One- and two-photon Jaynes–Cummings model: lowest level of a sector

A doublet (σz = ±1, σ₊ = σ₋† = |↑⟩⟨↓|) couples to an untruncated oscillator a. In units of a's quantum,
H = a†a + 0.1σz + 0.4(a²σ₊ + a†²σ₋) + 0.4(aσ₊ + a†σ₋).
Enclose the lowest energy E among the states that H connects to |1,↓⟩ (one quantum).

Bounds are rounded outwards (lower ones down, upper ones up). Gaps, misses and percentage errors come from the printed numbers.

a²σ₊ annihilates |1,↓⟩, and aσ₊ and a†²σ₋ alternately generate |1,↓⟩, |0,↑⟩, |2,↓⟩, |1,↑⟩, |3,↓⟩, …. In this chain d(n) = ⟨n|H|n⟩ and β(n) = ⟨n−1|H|n⟩², counting sites from 0.
|j+1,↓⟩: d(2j) = (j+1) − 0.1 = j + 0.9, β(2j) = 0.16j(j+1).
|j,↑⟩: d(2j+1) = j + 0.1, β(2j+1) = 0.16(j+1).
Thus d = 0.9, 0.1, 1.9, 1.1, 2.9, 2.1, 3.9, 3.1, … and β = 0, 0.16, 0.32, 0.32, 0.96, 0.48, 1.92, 0.64, ….

For any weight q > 0, a link can lower the energy by at most qψ(n)² + (β/q)ψ(n−1)², by a completed square. So H ≥ diag R, with R(n) = d(n) − q(n) − β(n+1)/q(n+1) and q(0) = 0. The weights q(2j) = 0.64(j+1) and q(2j+1) = 0.2(j+1) give, for n ≥ 1,
R(2j) = j + 0.9 − 0.64(j+1) − 0.8 = 0.36j − 0.54,
R(2j+1) = j + 0.1 − 0.2(j+1) − 0.25(j+1) = 0.55j − 0.35.
So R = 0.1, −0.35, −0.18, 0.2, 0.18, … and E ≥ R(1) = −0.35.

Now keep sites 0 to 5 exact. For the tail, q(2j) = 0.8(j+1) and q(2j+1) = 0.4(j+1) give, for n ≥ 1,
R(2j) = j + 0.9 − 0.8(j+1) − 0.4 = 0.2j − 0.3,
R(2j+1) = j + 0.1 − 0.4(j+1) − 0.2(j+1) = 0.4j − 0.5.
Beyond site 5, R(n) ≥ R(6) = 0.3 ≥ x = −0.222, so there the pivots of H − x, eliminated inwards by p(n) = d(n) − x − β(n+1)/p(n+1), are at least q(n). From q(6) = 3.2, rounding down:
p(5): 2.322 − 1.92/3.2 → 1.722
p(4): 3.122 − 0.48/1.722 → 2.843
p(3): 1.322 − 0.96/2.843 → 0.984
p(2): 2.122 − 0.32/0.984 → 1.796
p(1): 0.322 − 0.32/1.796 → 0.143
p(0): 1.122 − 0.16/0.143 → 0.003
All are positive, so E ≥ −0.222. The state ψ = (18, −50, 16, −9, 3, −1) has Σψ² = 3171 and Σdψ² = 291.6 + 250 + 486.4 + 89.1 + 26.1 + 2.1 = 1145.3, and the links subtract 2(900√0.16 + 800√0.32 + 144√0.32 + 27√0.96 + 3√0.48) ≥ 1845, so ⟨H⟩ ≤ (1145.3 − 1845)/3171 ≤ −0.22.

The coupling lowers the level by S = d(1) − E ≈ 0.321. Each row is a separate certificate, whose pivots keep more digits than the worked ones.
last site kept | lower (pivots) | upper (chain cut there) | gap/S | time
1 | −0.25 | −0.06 | 0.59 | 3 ms
2 | −0.228 | −0.198 | 0.093 | 4 ms
4 | −0.2214 | −0.2201 | 0.0040 | 3 ms
5 | −0.22096 | −0.22074 | 6.9e-4 | 4 ms
7 | −0.2209113 | −0.2209078 | 1.1e-5 | 4 ms
9 | −0.220910496 | −0.220910458 | 1.2e-7 | 3 ms

The bound −0.35 misses by 40% of S, of which 58% is ⟨R⟩ − R(1) and 42% the dropped squares. Uncertified, ⟨a†a⟩ ≈ 0.294 and ⟨σz⟩ ≈ 0.635.

Second-order perturbation theory about site 1 gives 0.1 − 0.16/0.8 − 0.32/1.8 ≈ −0.278, which is too low by 18% of S.

With the couplings scaled by λ, new round weights, and the miss and S taken from each row's upper bound:
λ | bound from the least R | E | its miss/S
0.25 | 0.06750 | [0.07676, 0.07677] | 40%
0.5 | −0.0250 | [0.0108, 0.0109] | 40%
1.5 | −0.725 | [−0.575, −0.574] | 22%
2 | −2.100 | [−1.251, −1.250] | 63%